The monomer–dimer gas on the close-packed triangular bilayer with two types of bond

The infinite close-packed triangular bilayer has sites A and B in each cell (r₁,r₂). With a bare letter meaning cell 0, the bonds of type 1 are the translates of A–A(1,0), A–A(0,1), A–A(1,−1), A–B, A–B(−1,0), B–B(1,0), B–B(0,1) and B–B(1,−1); those of type 2 are the translates of A–B(0,−1). Dimers cover bonds, no two sharing a site, with activity 2z on type 1 and z on type 2, where z = 1. Bound the pressure p = lim (ln Z)/N per site.

Bounds are rounded outwards (lower ones down, upper ones up), and the gaps between them come from the printed numbers.

By Heilmann–Lieb the matching polynomial's roots are real, with squares x ≤ 4×16 = 64, as a path continues along bonds of total weight at most 16. So p is the mean of g(x) = ½ ln(1 + x), whose derivatives alternate in sign. By Godsil, ⟨xᵏ⟩ counts closed walks of length 2k on the tree of self-avoiding paths, each outward step weighted by its activity over z.

From any site, the paths of 1, 2, … steps weigh 17, 256, 3664, 51072, and the closed walks of 2, 4, … steps 17, 17² + 8×2×15 + 16 = 545, 17³ + 2×17×256 + 8×2×15² + 16² + 3664 = 21137, then 898897 and 40349377.
With ten rings of 3 bonds per cell, of total weight 64, the mean first departs from that on the tree of all non-reversing paths at k = 3: 21329 − 6×64/2 = 21137.

For k = 0, 1, …, the moments mₖ = ⟨xᵏ⟩ begin 1, 17, 545, 21137, 898897, 40349377, 1876283537, 89438572961. The means of (64 − x)xᵏ begin 47, 543, 13743, 453871, 17180031, 706076591.

A Gauss, Radau or Lobatto rule replaces the spectrum by a few weighted nodes with the same moments up to order K, fixing none, one or both ends of x's range as nodes. The others are the roots of a polynomial that is orthogonal under the weight which vanishes at those ends. The rule integrates a Hermite interpolant of g, whose remainder has one sign, so rules with a node at 0 give lower bounds and the others upper bounds.
K = 1: Lobatto gives (47/64) g(0) + (17/64) g(64), so p ≥ 0.554.
   Gauss gives g(17), so p ≤ 1.446.
K = 2: Radau gives (256/545) g(0) + (289/545) g(545/17), so p ≥ 0.927.
   Radau gives 0.8961 g(543/47) + (256/2465) g(64) ≈ 1.134 + 0.217, so p ≤ 1.351.
K = 3: Lobatto gives 0.39915 g(0) + 0.55451 g(4581/181) + 0.046337 g(64) ≈ 0 + 0.9066 + 0.0967, so p ≥ 1.003.
   Gauss, from the roots of 8x² − 371x + 1947, gives 0.6803 g(6.033) + 0.3197 g(40.34) ≈ 0.664 + 0.595, so p ≤ 1.259.
K = 4: Radau, from the roots of 3894x² − 235099x + 2695381, gives 0.3046 g(0) + 0.4826 g(15.39) + 0.2128 g(44.99) ≈ 0 + 0.675 + 0.407, so p ≥ 1.082.
   Radau, from the roots of 21942x² − 866843x + 3598869, gives 0.6125 g(4.714) + 0.3659 g(34.79) + 0.02161 g(64) ≈ 0.534 + 0.655 + 0.045, so p ≤ 1.234.
K = 5: Lobatto, from the roots of x² − 53.68x + 522.8, gives 0.2739 g(0) + 0.45988 g(12.78) + 0.25604 g(40.90) + 0.010139 g(64) ≈ 0 + 0.603 + 0.478 + 0.021, so p ≥ 1.102.
   Gauss, from the roots of 51308x³ − 3807246x² + 68419803x − 172684777, gives 0.4966 g(3.007) + 0.3510 g(23.44) + 0.1524 g(47.76) ≈ 0.345 + 0.561 + 0.296, so p ≤ 1.202.

Gaps are relative to the last row's midpoint, p ≈ 1.16.
K | p ≥ | p ≤ | gap/p
6 | 1.128 | 1.193 | 5.6%
7 | 1.135 | 1.180 | 3.9%
8 | 1.146 | 1.176 | 2.6%
These rules and 8 exact moments took 0.8 s. The Mayer series begins 17/2 − 545/4 + 21137/6 − 898897/8 ≈ −108967, with growing terms. Over a range of z, K = 8 gives:
z | p ≥ | p ≤
1/4 | 0.6631 | 0.6657
1/2 | 0.893 | 0.904
1 | 1.146 | 1.176
2 | 1.413 | 1.475
4 | 1.689 | 1.794
10 | 2.059 | 2.234

The covered share of the sites is ρ = ⟨zx/(1 + zx)⟩. Its derivatives in x alternate too, and the rules without the top node are Padé approximants. These are the first few.
ρ ≤ 17z/(1 + 17z) ≤ 0.9445
ρ ≥ 289z/(17 + 545z) ≥ 0.5142
ρ ≤ (136z + 1947z²)/(8 + 371z + 1947z²) ≤ 0.8956
ρ ≥ (66198z + 1874453z²)/(3894 + 235099z + 2695381z²) ≥ 0.6613
ρ ≤ (872236z + 36760322z² + 172684777z³)/(51308 + 3807246z + 68419803z² + 172684777z³) ≤ 0.8586
K = 8 gives 0.754 ≤ ρ ≤ 0.828. The Bethe approximation, which ignores rings, gives p ≈ 1.1634, and that is not excluded by the bounds.